Temple's inequality by Wick ordering in two dimensions

A particle in two dimensions has H = −∇² + V with V = x⁴/5 + x³y/4 + y⁴ + x² + y² (ħ²/2m = 1). E₀ is its lowest energy. Enclose E₀ from the mean and variance of H in a Gaussian.

Bounds are rounded outwards (lower ones down, upper ones up), and energy variances are rounded up. Gaps and percentages come from the rounded numbers as printed.

The ground state is unchanged by every reversal of coordinates that keeps V; let E₁ be the next such level. With V₀ = 16x²/9 + 16y²/9,
  V − V₀ = (1/5)(x² + 5xy/8 − y²/2 − 22/9)² + (19/20)(5xy/76 + y² − 44/57)² + (179/1520)(xy + 2104/1611)² + (1/5)(x + y)² − 1756/895
V₀'s first such excited state is the one that grows as x² times its Gaussian, at 4/3 + 4/3 + 8/3 + 8/3 = 8, so E₁ ≥ 8 − 1756/895 > 6 = ρ. If E₁ ≥ ρ, then (H − E₀)(H − ρ) ≥ 0, so a state of mean energy η < ρ and variance σ² gives Temple's bounds η − σ²/(ρ − η) ≤ E₀ ≤ η.

If a Gaussian φ² gives x the variance α, the Wick powers :x²: = x² − α, :x³: = x³ − 3αx and :x⁴: = x⁴ − 6αx² + 3α² are orthogonal, with ⟨(:xⁿ:)²⟩ = n!αⁿ. Mixed powers are their products. In them, the constant term of Hφ/φ is η and the rest gives σ².

Take φ = e^(−x²/2 − y²), with variances (1/2, 1/4). Then
  Hφ/φ = x⁴/5 + x³y/4 + y⁴ − 3y² + 3
    = (1/5):x⁴: + (1/4):x³y: + :y⁴: + (3/5):x²: + (3/8):xy: − (3/2):y²: + 207/80
  σ² = (1/5)²(3/2) + (1/4)²(3/16) + (3/32) + (3/5)²(1/2) + (3/8)²(1/8) + (3/2)²(1/8) ≤ 0.645
with 44% of that from :y²:. So η = 207/80 and E₀ ≥ 207/80 − 0.645/(6 − 207/80) = 17461/7280 > 2.398.

Take φ = e^(−2x²/3 − 5y²/6), with variances (3/8, 3/10). Then
  Hφ/φ = x⁴/5 + x³y/4 + y⁴ − 7x²/9 − 16y²/9 + 3
    = (1/5):x⁴: + (1/4):x³y: + :y⁴: − (59/180):x²: + (9/32):xy: + (1/45):y²: + 4047/1600
  σ² = (1/5)²(243/512) + (1/4)²(243/2560) + (243/1250) + (59/180)²(9/32) + (9/32)²(9/80) + (1/45)²(9/50) ≤ 0.259
with 75% of that from :y⁴:. So η = 4047/1600 and E₀ ≥ 4047/1600 − 0.259/(6 − 4047/1600) > 2.454.

So 2.454 ≤ E₀ ≤ 2.530, a gap of 3.0% of the zero-point energy. Numerically (uncertified) E₀ ≈ 2.5081. On the same scale the lower bounds 2.398 and 2.454 miss it by 4.4% and 2.2%, and the upper bounds 2.588 and 2.530 by 3.2% and 0.87%.